Stark shift of 2,4-difluorophenol at 40 kV/cm

Treat 2,4-difluorophenol (SMILES Oc1ccc(F)cc1F), with the dihedral C(also bonded to C and F)–C–O–H near 0°, as a rigid rotor with principal axes a, b and c, ignoring nuclear spin and any torsion or inversion (whose tunnelling can average away a component of a real dipole). Its calculated dipole (B3LYP/def2-SVPD) is 0.68 D along the a axis and 0.14 D along the b axis. With no angular momentum about the field, a state is a function of the field's direction n = (x, y, z) in the frame (a, b, c). In GHz, with its rounded rotational constants, a coupling of 0.5034 per D·kV/cm and L = −i n×∇ on the unit sphere,

H = 3.13 L_x² + 1.28 L_y² + 0.908 L_z² − 13.7x − 2.8y.

Bound its lowest eigenvalue E, and how well 40 kV/cm orients the dipole. All claims are about this model, not about experiment.

Bounds, including derived ones and any figure marked "at least", are rounded outwards (lower ones down, upper ones up), and the field term's minimum is rounded down. Gaps and percentages come from the printed bounds.

The field term alone gives E ≥ −13.9833. To use the kinetic energy, take Barta's bound E ≥ min Hψ/ψ with ψ = exp(k·n). The linear part of this local energy is (2.188k_x − 13.7)x + (4.038k_y − 2.8)y, when k_z = 0, and the rest is −3.13(n×k)_x² − 1.28(n×k)_y² − 0.908(n×k)_z². Cancelling the linear part, with k ≈ (6.26, 0.693, 0), proves E ≥ −51.7, worse than before. The better choice k = (2.05, 0.3, 0) has

Hψ/ψ ≈ −9.2146x − 1.5886y − 0.0817x² + 1.1168xy − 3.8159y² − 5.6609z².

Add 5.661(x² + y² + z² − 1), which is zero, and complete the squares:

5.579(x + 0.1001y − 0.8258)² + 1.789(y − 0.1862)² + 0.0001z² − 9.5277.

Done in exact fractions, this gives E ≥ −9.528.

From above, k = (2.5, 0.4, 0) has |⟨n⟩| = coth 2|k| − 1/(2|k|) = 0.802592, with |k| = 2.53180, and energy (0.802592/2.53180)(1.094·2.5² + 2.019·0.4² − 13.7·2.5 − 2.8·0.4). Hence E ≤ −8.942.

For a convergent ladder, keep the spherical harmonics up to J, and within the rest replace the field term by its minimum, about −13.9833. That lowers H and leaves only shell J + 1 coupled; higher shells lie above 0.908(J + 2)(J + 3) − 13.9833. At J = 0 the coupled levels solve E = −13.7²/[3(−11.80 − E)] − 2.8²/[3(−9.95 − E)], the rest of shell 1 lies at −9.57, and the bound is the least of all these.

J | lower | Ritz (upper) | gap/|E| | time
0 | −16 | 0 | 178% | 5 ms
1 | −12.7 | −7.0 | 64% | 6 ms
2 | −9.55 | −8.66 | 9.9% | 5 ms
3 | −8.989 | −8.939 | 0.56% | 7 ms
4 | −8.9658 | −8.9641 | 0.019% | 7 ms
5 | −8.965205 | −8.965169 | 0.00040% | 9 ms
6 | −8.9651957 | −8.9651952 | 5.6×10⁻⁶% | 10 ms

So the exponentials miss E by 6.3% from below and 0.26% from above, and the ladder passes them at J = 3 and J = 4. Second-order perturbation theory, −(13.7²/2.188 + 2.8²/4.038)/3 = −29.2, is too low by at least 20. Harmonic libration about the field, with quanta 5.039 and 6.154, gives half their sum less 13.9833, or −8.387, too high by at least 0.57. Taken alone, the dipole along a gives [−8.7933, −8.7932] and the dipole along b gives [−0.58888, −0.58887]; their sum is too low by at least 0.41.

E is concave in the field, and its slope against the relative field is −√(13.7² + 2.8²)⟨cos⟩, for the angle between dipole and field. At 39.6 and 40.4 kV/cm it is at least −8.85354 and −9.077, against at most −8.96519 midway. So (−8.85354 + 8.96519)/0.01 ≤ √(13.7² + 2.8²)⟨cos⟩ ≤ (−8.96519 + 9.077)/0.01, and for 2,4-difluorophenol ⟨cos⟩ lies in [0.7984, 0.7997]. The last Ritz state has ⟨n⟩ = (0.791, 0.122, 0), uncertified, for a dipole along (0.98, 0.2, 0). The next eigenvalue of this H, 2.188 above E without a field, lies in [−1.960065, −1.960052] by the last row's matrices, which is 7.00513 to 7.00515 above it.

Gaps and ratios use the printed bounds unless stated. Intermediate decimals and uncertified values are each rounded from full precision. The comparisons with E use the table's best bounds, which are tighter than the worked exponentials'.